Charge transfer with three strictly correlated electrons on 7 sites of a Lieb lattice

A finite lattice model has three electrons, at most one per site. The sites are A (1,0), B (0,1), C (1,1), D (2,1), E (1,2), F (1,3), G (2,3):

    A
  B C D
    E
    F G

The Coulomb pair energy 100/r is rounded to w = 100, 71, 50, 45, 35, 33, 32 at squared distances r² = 1, 2, 4, 5, 8, 9, 10. For 0 ≤ x ≤ 0.55 the mean occupations are ρ = A 1 − x, B 0.55 − x, C 0.5, D 0.6 − x, E 0.2 + x, F 0.05 + x, G 0.1 + x. A plan is a mixture of configurations (lists of occupied sites) with these means, and V(x) is the least mean repulsion of any plan.

The pair energies are
   B   C   D   E   F   G
A 71 100  71  50  33  32
B    100  50  71  45  35
C        100 100  50  45
D             71  45  50
E                100  71
F                    100

Lower bounds. For a potential u on the sites, let c be the least of repulsion minus summed u over the 35 configurations. Averaging over a plan gives V(x) ≥ c + Σ u_i ρ_i(x), a line of slope u_E + u_F + u_G − u_A − u_B − u_D. Each u below is optimal at the stated x, and a configuration that attains c is in brackets.
1. At x = 0, u = (115, 94, 173, 94, 73, 6, 0) has c = 271 − 382 = −111 (ABC) and Σuρ = 324.5 − 224x, so V ≥ 213.5 − 224x.
2. At x = 0.55, u = (0, 8, 63, 33, 84, 63, 33) has c = 183 − 147 = 36 (AEF) and Σuρ = 78.95 + 139x, so V ≥ 114.95 + 139x.
3. Lines 1 and 2 cross at x ≈ 0.27, where u = (39, 39, 82, 39, 58, 6, 0) has c = 192 − 136 = 56 (ABE) and Σuρ = 136.75 − 53x, so V ≥ 192.75 − 53x.
4. Lines 1 and 3 cross at x ≈ 0.12, where u = (73, 73, 131, 73, 73, 6, 0) has c = 192 − 219 = −27 (ABD) and Σuρ = 237.35 − 140x, so V ≥ 210.35 − 140x.
5. Lines 2 and 3 cross at x ≈ 0.41, where u = (19, 27, 82, 31, 82, 30, 0) has c = 183 − 131 = 52 (ACF) and Σuρ = 111.35 + 35x, so V ≥ 163.35 + 35x.
6. Lines 1 and 4 cross at x ≈ 0.04, where u = (94, 73, 152, 94, 73, 6, 0) has c = 192 − 261 = −69 (ABD) and Σuρ = 281.45 − 182x, so V ≥ 212.45 − 182x.
7. Lines 3 and 4 cross at x ≈ 0.20, where u = (58, 58, 101, 58, 58, 6, 0) has c = 192 − 174 = 18 (ABD) and Σuρ = 187.1 − 110x, so V ≥ 205.1 − 110x.
8. Lines 3 and 5 cross at x ≈ 0.33, where u = (24, 27, 87, 36, 63, 6, 0) has c = 183 − 117 = 66 (ACF) and Σuρ = 116.85 − 18x, so V ≥ 182.85 − 18x.
9. Lines 2 and 5 cross at x ≈ 0.47, where u = (0, 8, 63, 12, 63, 42, 12) has c = 183 − 105 = 78 (ACF) and Σuρ = 59 + 97x, so V ≥ 137 + 97x.
10. Lines 3 and 8 cross at x ≈ 0.28, where u = (27, 27, 82, 39, 58, 6, 0) has c = 183 − 115 = 68 (ACF) and Σuρ = 118.15 − 29x, so V ≥ 186.15 − 29x.
11. Lines 5 and 8 cross at x ≈ 0.37, where u = (19, 27, 82, 31, 63, 11, 0) has c = 183 − 112 = 71 (ACF) and Σuρ = 106.6 − 3x, so V ≥ 177.6 − 3x.

Upper bounds. At both ends, and wherever the highest line changes, a plan attains it:
x = 0: 0.5 ABD + 0.2 ACE + 0.1 ACD + 0.1 ACG + 0.05 ABC + 0.05 ACF costs 0.5·192 + 0.2·250 + 0.1·271 + 0.1·177 + 0.05·271 + 0.05·183 = 213.5.
Lines 1 and 6, x = 1.05/42 = 0.025: 0.5 ABD + 0.225 ACE + 0.125 ACG + 0.075 ACF + 0.05 ACD + 0.025 BCD costs 0.5·192 + 0.225·250 + 0.125·177 + 0.075·183 + 0.05·271 + 0.025·250 = 207.9.
Lines 6 and 4, x = 2.1/42 = 0.05: 0.45 ABD + 0.2 ACE + 0.15 ACG + 0.1 ACF + 0.05 ADE + 0.05 BCD costs 0.45·192 + 0.2·250 + 0.15·177 + 0.1·183 + 0.05·192 + 0.05·250 = 203.35.
Lines 4 and 7, x = 5.25/30 = 0.175: 0.275 ACG + 0.225 ACF + 0.175 BDE + 0.125 ABD + 0.125 ADE + 0.075 ABE costs 0.275·177 + 0.225·183 + 0.175·192 + 0.125·192 + 0.125·192 + 0.075·192 = 185.85.
Lines 7 and 3, x = 12.35/57 = 13/60: 19/60 ACG + 11/60 ACF + 1/6 ADE + 2/15 BDE + 7/60 ABE + 1/12 BDF costs (19/60)·177 + (11/60)·183 + (1/6)·192 + (2/15)·192 + (7/60)·192 + (1/12)·140 = 2719/15.
Lines 3 and 10, x = 6.6/24 = 0.275: 0.3 ACF + 0.25 BDE + 0.2 ACG + 0.175 AEG + 0.05 ADE + 0.025 BDF costs 0.3·183 + 0.25·192 + 0.2·177 + 0.175·153 + 0.05·192 + 0.025·140 = 178.175.
Lines 10 and 8, x = 3.3/11 = 0.3: 0.3 ACF + 0.25 AEG + 0.25 BDE + 0.15 ACG + 0.05 CDF costs 0.3·183 + 0.25·153 + 0.25·192 + 0.15·177 + 0.05·195 = 177.45.
Lines 8 and 11, x = 5.25/15 = 0.35: 0.35 AEG + 0.3 ACF + 0.15 BDE + 0.1 CDF + 0.05 BCG + 0.05 CEG costs 0.35·153 + 0.3·183 + 0.15·192 + 0.1·195 + 0.05·180 + 0.05·216 = 176.55.
Lines 11 and 5, x = 14.25/38 = 0.375: 0.325 AEG + 0.3 ACF + 0.15 CEG + 0.1 BDE + 0.075 BDF + 0.05 CDF costs 0.325·153 + 0.3·183 + 0.15·216 + 0.1·192 + 0.075·140 + 0.05·195 = 176.475.
Lines 5 and 9, x = 26.35/62 = 0.425: 0.275 AEG + 0.25 CEG + 0.2 ACF + 0.125 BDF + 0.1 AEF + 0.05 CDF costs 0.275·153 + 0.25·216 + 0.2·183 + 0.125·140 + 0.1·183 + 0.05·195 = 178.225.
Lines 9 and 2, x = 22.05/42 = 0.525: 0.3 AEF + 0.25 CEG + 0.2 CFG + 0.175 AEG + 0.05 CDF + 0.025 BDF costs 0.3·183 + 0.25·216 + 0.2·195 + 0.175·153 + 0.05·195 + 0.025·140 = 187.925.
x = 0.55: 0.3 AEF + 0.25 CEG + 0.25 CFG + 0.15 AEG + 0.05 DEF costs 0.3·183 + 0.25·216 + 0.25·195 + 0.15·153 + 0.05·216 = 191.4.
Mixing neighbouring plans attains it in between, so V is exact throughout. Its greatest sag below its end-to-end chord is 24.28, and relative to that the largest gap was 106% with 2 lines, 29% with 3, 26% with 4, 10% with 5 to 8 and 1.1% with 9 or 10.

At a kink two potentials are optimal, so their difference stops a combination of counts n from fluctuating:
x | slope | in every optimal plan
0.025 | −224 → −182 | n(ABC) = 2
0.05 | −182 → −140 | n(ACD) = 2
0.175 | −140 → −110 | n(FG) − n(C) = 0
13/60 | −110 → −53 | n(EFG) = 1
0.275 | −53 → −29 | n(AB) = 1
0.3 | −29 → −18 | 5n(CE) − 3n(AD) = 2
0.35 | −18 → −3 | 2n(F) + n(BEG) = 2
0.375 | −3 → 35 | n(EF) = 1
0.425 | 35 → 97 | n(FG) = 1
0.525 | 97 → 139 | n(ABC) = 1
For any bias b between 35 and 97, V(x) − bx is least at x = 0.425.